Bazley's bounds for two fermions on a ring, with Lorentzian repulsion

Two spin-polarized fermions on a ring have H = ½(p₁² + p₂²) + V, with V = 5/(0.25 + r²) along the chord r, for unit radius. E is the lowest level with total angular momentum 1.

Bounds are rounded outwards (lower ones down, upper ones up). Gaps come from the printed numbers.

Write the state as f(r) times the free state with momenta 0 and 1. On f, H = 1/2 + K + V, and means ⟨…⟩ have the weight r²/(4 − r²)^(1/2) on [0, 2]. Here Krᵏ = ¼k(k + 2) rᵏ − k(k + 1) rᵏ⁻², so Kr² = −6 + 2r² and Kr⁴ = −20r² + 6r⁴. ⟨Krᵏ⟩ = 0 gives ⟨r²⟩ = 3, ⟨r⁴⟩ = 10, ⟨r⁶⟩ = 35, ⟨r⁸⟩ = 126 and ⟨r¹⁰⟩ = 462.

K has eigenfunctions f₀ = 1, f₁ = 1 − (1/3)r² and f₂ = 1 − r² + (1/5)r⁴, at 0, 2 and 6, and ⟨f₁²⟩ = ⟨1 − (2/3)r² + (1/9)r⁴⟩ = 1 − 2 + 10/9 = 1/9 and ⟨f₂²⟩ = ⟨1 − 2r² + (7/5)r⁴ − (2/5)r⁶ + (1/25)r⁸⟩ = 1 − 6 + 14 − 14 + 126/25 = 1/25. If P projects on the first n, Schwarz's inequality gives Bazley's V ≥ P(PV⁻¹P)⁻¹P. K plus this smaller operator is an n × n matrix with all other levels untouched, so its levels are lower bounds. V⁻¹ = (0.25 + r²)/5 needs
⟨f₀|0.25 + r²|f₀⟩ = ⟨1/4 + r²⟩ = 1/4 + 3 = 13/4
⟨f₀|0.25 + r²|f₁⟩ = ⟨1/4 + (11/12)r² − (1/3)r⁴⟩ = 1/4 + 11/4 − 10/3 = −1/3
⟨f₁|0.25 + r²|f₁⟩ = ⟨1/4 + (5/6)r² − (23/36)r⁴ + (1/9)r⁶⟩ = 1/4 + 5/2 − 115/18 + 35/9 = 1/4
⟨f₀|0.25 + r²|f₂⟩ = ⟨1/4 + (3/4)r² − (19/20)r⁴ + (1/5)r⁶⟩ = 1/4 + 9/4 − 19/2 + 7 = 0
⟨f₁|0.25 + r²|f₂⟩ = ⟨1/4 + (2/3)r² − (6/5)r⁴ + (31/60)r⁶ − (1/15)r⁸⟩ = 1/4 + 2 − 12 + 217/12 − 42/5 = −1/15
⟨f₂|0.25 + r²|f₂⟩ = ⟨1/4 + (1/2)r² − (33/20)r⁴ + (13/10)r⁶ − (39/100)r⁸ + (1/25)r¹⁰⟩ = 9/100.
Normalized, V⁻¹ ≈ [[0.6500, −0.2000, 0], [−0.2000, 0.4500, −0.2000], [0, −0.2000, 0.4500]], which is inverted before rounding.
n = 1 gives the level 5/(13/4) ≈ 1.538 < 2, so E − 1/2 ≥ 1.538.
For n = 2, inverting and adding K gives [[1.7822, 0.7921], [0.7921, 4.5743]], with lowest eigenvalue 3.17825 − √(1.39605² + 0.7921²) ≈ 1.573 < 6, so E − 1/2 ≥ 1.573.
For n = 3, inverting and adding K gives [[1.8545, 1.0271, 0.4565], [1.0271, 5.3381, 1.4836], [0.4565, 1.4836, 8.8816]], with lowest eigenvalue 1.574 < 12, so E − 1/2 ≥ 1.573.

Rayleigh–Ritz in the same functions gives upper bounds. Here are the bounds on E − 1/2, with gaps relative to V's shift of this level, about 1.57.
n | lower | upper | gap
1 | 1.538 | 1.894 | 23%
2 | 1.5731 | 1.5747 | 0.10%
4 | 1.573931 | 1.573962 | 0.0020%
8 | 1.57395478 | 1.57395497 | 1.2×10⁻⁵%
16 | 1.57395495084 | 1.57395495088 | 2.5×10⁻⁹%
Altogether 2.07395495084 ≤ E ≤ 2.07395495088.